Exactly solvable pieces for the spin-1/2 Heisenberg model on a modulated body-centred cubic lattice, J = (1, 1/4, 1/2, 2/3)

Spins 1/2 sit on an infinite body-centred cubic lattice with a periodic pattern of couplings. Its 3D cell has four sites (A1, A2, B, C), and B(1,1,1) is B shifted by (1,1,1) cells. Each cell's 16 bonds form four symmetry classes:
class 1, J₁ = 1: A1–B, A1–B(1,1,1), A2–B, A2–B(0,1,0) (making sheets)
class 2, J₂ = 1/4: A1–C, A1–C(1,1,1), A2–C, A2–C(0,1,0) (making sheets)
class 3, J₃ = 1/2: A1–C(0,0,1), A1–C(0,1,1), A2–C(−1,0,0), A2–C(0,1,1) (making sheets)
class 4, J₄ = 2/3: A1–B(1,0,0), A1–B(1,1,0), A2–B(0,0,−1), A2–B(1,1,0) (making sheets)
H = Σ J Sᵢ·Sⱼ counts each bond once, with ħ = 1. Bound the ground-state energy per site, e.

Decimal bounds are rounded outwards (lower ones down, upper ones up). Gaps and percentages come from the printed numbers.

Let cₖ be the mean of ⟨S·S⟩ over class k. The classes have 1, 1, 1 and 1 bonds per site, so e = c₁ + (1/4)c₂ + (1/2)c₃ + (2/3)c₄. An operator inequality on a small piece, averaged over its symmetry copies, constrains c₁, c₂, c₃ and c₄ in any state. Minimizing e under such constraints gives a lower bound. A piece's sites are numbered as listed, and a sum of spins shares its letter with its quantum number.

Single bonds allow −3/4 ≤ c₁, c₂, c₃, c₄ ≤ 1/4, so e ≥ −29/16, with the optimum c = (−3/4, −3/4, −3/4, −3/4).

Stars.
(a) On the four-arm star {B, A1, A2, A2(0,−1,0), A1(−1,−1,−1)}, K = S₂+S₃+S₄+S₅ and T = S₁+K give S₁·K = (1/2)T(T+1) − (1/2)K(K+1) − 3/8, with minimum −3/2 at (K, T) = (2, 3/2) (next −1 at (1, 1/2), then 0 at (0, 1/2)). Its four bonds of class 1 give 4c₁ ≥ −3/2, which the last optimum's −3 violates.
(b) On the six-arm star {A1, B, C, C(0,0,1), C(0,1,1), B(1,1,1), C(1,1,1)}, K = S₂+…+S₇ and T = S₁+K give S₁·K = (1/2)T(T+1) − (1/2)K(K+1) − 3/8, with minimum −2 at (K, T) = (3, 5/2) (next −3/2 at (2, 3/2), then −1 at (1, 1/2)). Its bonds 1–2, 1–6 (class 1), 1–3, 1–7 (class 2) and 1–4, 1–5 (class 3) give 2c₁ + 2c₂ + 2c₃ ≥ −2, which the last optimum's −9/2 violates.
(c) The six-arm star {A1, B, B(1,0,0), C(0,0,1), B(1,1,0), C(0,1,1), B(1,1,1)} has the levels of (b). Its bonds 1–2, 1–7 (class 1), 1–4, 1–6 (class 3) and 1–3, 1–5 (class 4) give 2c₁ + 2c₃ + 2c₄ ≥ −2, which the last optimum's −9/2 violates.
(d) On the eight-arm star {B, A1, A2, A1(−1,0,0), A2(0,−1,0), A2(0,0,1), A1(−1,−1,0), A2(−1,−1,0), A1(−1,−1,−1)}, K = S₂+…+S₉ and T = S₁+K give S₁·K = (1/2)T(T+1) − (1/2)K(K+1) − 3/8, with minimum −5/2 at (K, T) = (4, 7/2) (next −2 at (3, 5/2), then −3/2 at (2, 3/2)). Its bonds 1–2, 1–3, 1–5, 1–9 (class 1) and 1–4, 1–6, 1–7, 1–8 (class 4) give 4c₁ + 4c₄ ≥ −5/2, which the last optimum's −6 violates.
By (a), (b), (c) and (d), e = (1/48)(4c₁) + (1/8)(2c₁ + 2c₂ + 2c₃) + (1/8)(2c₁ + 2c₃ + 2c₄) + (5/48)(4c₁ + 4c₄) ≥ −1/32 − 1/4 − 1/4 − 25/96 = −19/24, now at c = (−3/8, −1/4, −3/8, −1/4).

Complete multipartite pieces.
(e) On the square {A1, A2, B, B(1,1,0)} (opposite corners first), K = S₁+S₂, L = S₃+S₄ and T = K+L give K·L = (1/2)T(T+1) − (1/2)L(L+1) − (1/2)K(K+1), with minimum −2 at (K, L, T) = (1, 1, 0) (next −1 at (1, 1, 1)). Its bonds 1–3, 2–3 (class 1) and 1–4, 2–4 (class 4) give 2c₁ + 2c₄ ≥ −2, which the last optimum's −5/4 satisfies.
They gain nothing, as c = (−3/8, −1/4, −3/8, −1/4) still satisfies all 15 inequalities kept for these pieces. The others aren't listed here.

Trial states give upper bounds.
Put B and C down and A1 and A2 up in every cell. Then 4 of 4, 4 of 4, 4 of 4 and 4 of 4 bonds are antiparallel, so c = (−1/4, −1/4, −1/4, −1/4) and e ≤ −29/48 < −0.6041.
On each antiparallel bond of class 1, 3 or 4, with i up and j down, now apply exp(−2iθ SˣᵢSʸⱼ), and write s = sin θ, u = cos θ. These gates commute, and a partner of spin S shortens a site's mean spin by u^(2S). Summing 2S over a site's partners gives m = 6 (A1, A2), 8 (B) and 4 (C). With g = uᵐ⁻¹, a gated bond's ⟨S·S⟩ is multiplied by gᵢgⱼ + s(gᵢ + gⱼ), and any other's by u^(2S) for each partner that its ends don't share:
  c₁ = −(1/4)u¹² − (1/4)su⁵ − (1/4)su⁷
  c₂ = −(1/4)u¹⁰
  c₃ = −(1/4)u⁸ − (1/4)su³ − (1/4)su⁵
  c₄ = −(1/4)u¹² − (1/4)su⁵ − (1/4)su⁷
At s = 0.15, c ≈ (−0.28815, −0.22311, −0.29992, −0.28815) and e ≤ −0.6859.

Each row keeps the pieces above it, except in the last column. Gaps run from the exact fractions above to the −0.6859 of the gated state, relative to its magnitude.
pieces added | inequalities kept for these pieces (the strongest for each left side) | e ≥ | gap | e ≥ from these and single bonds
single bonds | 8 | −1.8125 | 164% | −1.8125
stars | 43 | −0.7917 | 15% | −0.7917
complete multipartite pieces | 15 | −0.7917 | 15% | −1.0417
The last column also rests on:
  2c₁ + 2c₃ + 2c₄ ≥ −5/2, from equal weights on the complete bipartite graph of 2 + 3 sites {A1, A2, B, B(1,1,0), C(0,1,1)}
  4c₁ + 4c₂ ≥ −3, from equal weights on the complete bipartite graph of 2 + 4 sites {B, C, A1, A2, A2(0,−1,0), A1(−1,−1,−1)}
  for complete multipartite pieces, e = (1/12)c₁ + (1/12)(2c₁ + 2c₄) + (1/4)(2c₁ + 2c₃ + 2c₄) + (1/16)(4c₁ + 4c₂) ≥ −1/16 − 1/6 − 5/8 − 3/16 = −25/24
Of the inequalities kept in all rows together, 51 aren't printed above, as no bound in the table needs them.

So −0.7917 ≤ e ≤ −0.6859. The gated state leaves slack 0.3474 in (a), 0.3776 in (b), 0.2476 in (c) and 0.1948 in (d). Multiplied by 1/48, 1/8, 1/8 and 5/48, that is 7%, 45%, 29% and 19% of the gap of 0.1058. With e ≤ −0.6859, single bonds and the lettered inequalities force c₁ ≥ −0.375; c₂ ≤ 0.174; −0.629 ≤ c₃ ≤ 0.049; c₄ ≤ 0.004.

Varying J₂ alone also uses:
  4c₂ ≥ −3/2, from equal weights on the four-arm star {C, A1, A2, A2(0,−1,0), A1(−1,−1,−1)}
  4c₂ + 4c₃ ≥ −5/2, from equal weights on the eight-arm star {C, A1, A2, A1(0,0,−1), A2(1,0,0), A2(0,−1,0), A1(0,−1,−1), A2(0,−1,−1), A1(−1,−1,−1)}
The bound is then a broken line:
J₂ | optimal c | e ≥
0 to 1/2 | (−3/8, −1/4, −3/8, −1/4) | −35/48 − (1/4)J₂
1/2 to 2 | (−3/8, −3/8, −1/4, −1/4) | −2/3 − (3/8)J₂